Temple's inequality for Rydberg atoms with blockade on a square antiprism

The bonds ⟨ij⟩ are 1–2, 1–3, 1–7, 1–8, 2–3, 2–4, 2–8, 3–4, 3–5, 4–5, 4–6, 5–6, 5–7, 6–7, 6–8, 7–8. Each atom is 0 or 1 (excited, at energy δ), and bonded atoms are never both excited. Each allowed flip has amplitude −g. Enclose the lowest eigenvalue E₀ for
  (a) g = 3; δ = −4
  (b) g = 1; δ = 4
  (c) g = 1; δ = −1

Bounds on energies and overlaps are rounded outwards (lower ones down, upper ones up). Percentages come from the rounded numbers as printed.

(a) No off-diagonal element is positive, so by Perron–Frobenius some ground state is nonnegative and has every symmetry. Up to the site permutations (1 2 3 4 5 6 7 8) and (1 3)(4 8)(5 7), the amplitudes (with their weights) are ψ₁ on 00000000 (1), ψ₂ on 10000000 (8), ψ₃ on 10010000 (8), ψ₄ on 10001000 (4). The weight w counts the configurations that share an amplitude. H is symmetric for the squared norm Σ wψ², and ⟨H⟩ = Σ wψ(Hψ)/Σ wψ². On the amplitudes, H acts as
  (Hψ)₁ = −24ψ₂
  (Hψ)₂ = −3ψ₁ − 4ψ₂ − 6ψ₃ − 3ψ₄
  (Hψ)₃ = −6ψ₂ − 8ψ₃
  (Hψ)₄ = −6ψ₂ − 8ψ₄

Delete row and column 2. What is left maps (1, 1, 1) to (0, −8, −8), so none of its levels is below the smallest entry-by-entry ratio of the second vector to the first (Barta). By interlacing, the second level of these equations is at least β = −8. Then ⟨(H − E₀)(H − β)⟩ ≥ 0 gives E₀ ≥ ⟨H⟩ − σ²/(β − ⟨H⟩), for a state of variance σ² with ⟨H⟩ < β (Temple), while E₀ ≤ ⟨H⟩.

ψ = (4, 3, 2, 2) has Hψ = (−72, −42, −34, −34), and
  ⟨ψ|ψ⟩ = 16 + 72 + 32 + 16 = 136
  ⟨ψ|Hψ⟩ = −288 − 1008 − 544 − 272 = −2112
  ⟨Hψ|Hψ⟩ = 5184 + 14112 + 9248 + 4624 = 33168
So ⟨H⟩ = −2112/136 = −264/17 ≤ −15.5294 and σ² = 33168/136 − (2112/136)² ≈ 2.7197. In terms of the three sums, Temple's bound is (β⟨ψ|Hψ⟩ − ⟨Hψ|Hψ⟩)/(β⟨ψ|ψ⟩ − ⟨ψ|Hψ⟩), so E₀ ≥ [−8·(−2112) − 33168]/[−8·136 + 2112] = −1017/64 ≥ −15.8907.

ψ = (14, 9, 7, 7) has Hψ = (−216, −141, −110, −110), and
  ⟨ψ|ψ⟩ = 196 + 648 + 392 + 196 = 1432
  ⟨ψ|Hψ⟩ = −3024 − 10152 − 6160 − 3080 = −22416
  ⟨Hψ|Hψ⟩ = 46656 + 159048 + 96800 + 48400 = 350904
So ⟨H⟩ = −22416/1432 = −2802/179 ≤ −15.6536 and σ² = 350904/1432 − (22416/1432)² ≈ 0.0085. Then E₀ ≥ [−8·(−22416) − 350904]/[−8·1432 + 22416] ≥ −15.6548. This state's squared overlap with the ground state is at least (β − ⟨H⟩)/(β − E₀) (Eckart), and so by the lower bound at least 0.999.

Hence −15.6548 ≤ E₀ ≤ −15.6536, a gap of 0.016% of the trial energy's depth below the best unsymmetrized configuration (at −8). Numerically (uncertified) E₀ ≈ −15.65427, so the upper bound has 56% of the slack.

(b) Now
  (Hψ)₁ = −8ψ₂
  (Hψ)₂ = −ψ₁ + 4ψ₂ − 2ψ₃ − ψ₄
  (Hψ)₃ = −2ψ₂ + 8ψ₃
  (Hψ)₄ = −2ψ₂ + 8ψ₄

Delete row and column 1. What is left maps (5, 2, 2) to (14, 6, 6), so β = 14/5.

ψ = (4, 1, 0, 0) has Hψ = (−8, 0, −2, −2), and
  ⟨ψ|ψ⟩ = 16 + 8 = 24
  ⟨ψ|Hψ⟩ = −32
  ⟨Hψ|Hψ⟩ = 64 + 32 + 16 = 112
So ⟨H⟩ = −32/24 = −4/3 ≤ −1.3333 and σ² = 112/24 − (32/24)² ≈ 2.8889. Then E₀ ≥ [(14/5)·(−32) − 112]/[(14/5)·24 + 32] = −63/31 ≥ −2.0323.

ψ = (15, 3, 1, 1) has Hψ = (−24, −6, 2, 2), and
  ⟨ψ|ψ⟩ = 225 + 72 + 8 + 4 = 309
  ⟨ψ|Hψ⟩ = −360 − 144 + 16 + 8 = −480
  ⟨Hψ|Hψ⟩ = 576 + 288 + 32 + 16 = 912
So ⟨H⟩ = −480/309 = −160/103 ≤ −1.5533 and σ² = 912/309 − (480/309)² ≈ 0.5384. Then E₀ ≥ [(14/5)·(−480) − 912]/[(14/5)·309 + 480] = −1880/1121 ≥ −1.6771. This state's squared overlap with the ground state is at least 0.972.

Hence −1.6771 ≤ E₀ ≤ −1.5533, a gap of 8.0% of the trial energy's depth below the best unsymmetrized configuration (at 0). Numerically E₀ ≈ −1.6060, so the lower bound has 57% of the slack.

(c) Now
  (Hψ)₁ = −8ψ₂
  (Hψ)₂ = −ψ₁ − ψ₂ − 2ψ₃ − ψ₄
  (Hψ)₃ = −2ψ₂ − 2ψ₃
  (Hψ)₄ = −2ψ₂ − 2ψ₄

Delete row and column 2. What is left maps (1, 1, 1) to (0, −2, −2), so β = −2.

ψ = (3, 2, 1, 1) has Hψ = (−16, −8, −6, −6), and
  ⟨ψ|ψ⟩ = 9 + 32 + 8 + 4 = 53
  ⟨ψ|Hψ⟩ = −48 − 128 − 48 − 24 = −248
  ⟨Hψ|Hψ⟩ = 256 + 512 + 288 + 144 = 1200
So ⟨H⟩ = −248/53 ≤ −4.6792 and σ² = 1200/53 − (248/53)² ≈ 0.7462. Then E₀ ≥ [−2·(−248) − 1200]/[−2·53 + 248] = −352/71 ≥ −4.9578.

ψ = (12, 7, 5, 5) has Hψ = (−56, −34, −24, −24), and
  ⟨ψ|ψ⟩ = 144 + 392 + 200 + 100 = 836
  ⟨ψ|Hψ⟩ = −672 − 1904 − 960 − 480 = −4016
  ⟨Hψ|Hψ⟩ = 3136 + 9248 + 4608 + 2304 = 19296
So ⟨H⟩ = −4016/836 = −1004/209 ≤ −4.8038 and σ² = 19296/836 − (4016/836)² ≈ 0.0046. Then E₀ ≥ [−2·(−4016) − 19296]/[−2·836 + 4016] = −1408/293 ≥ −4.8055. This state's squared overlap with the ground state is at least 0.999.

Hence −4.8055 ≤ E₀ ≤ −4.8038, a gap of 0.061% of the trial energy's depth below the best unsymmetrized configuration (at −2). Numerically E₀ ≈ −4.80451, so the lower bound has 58% of the slack.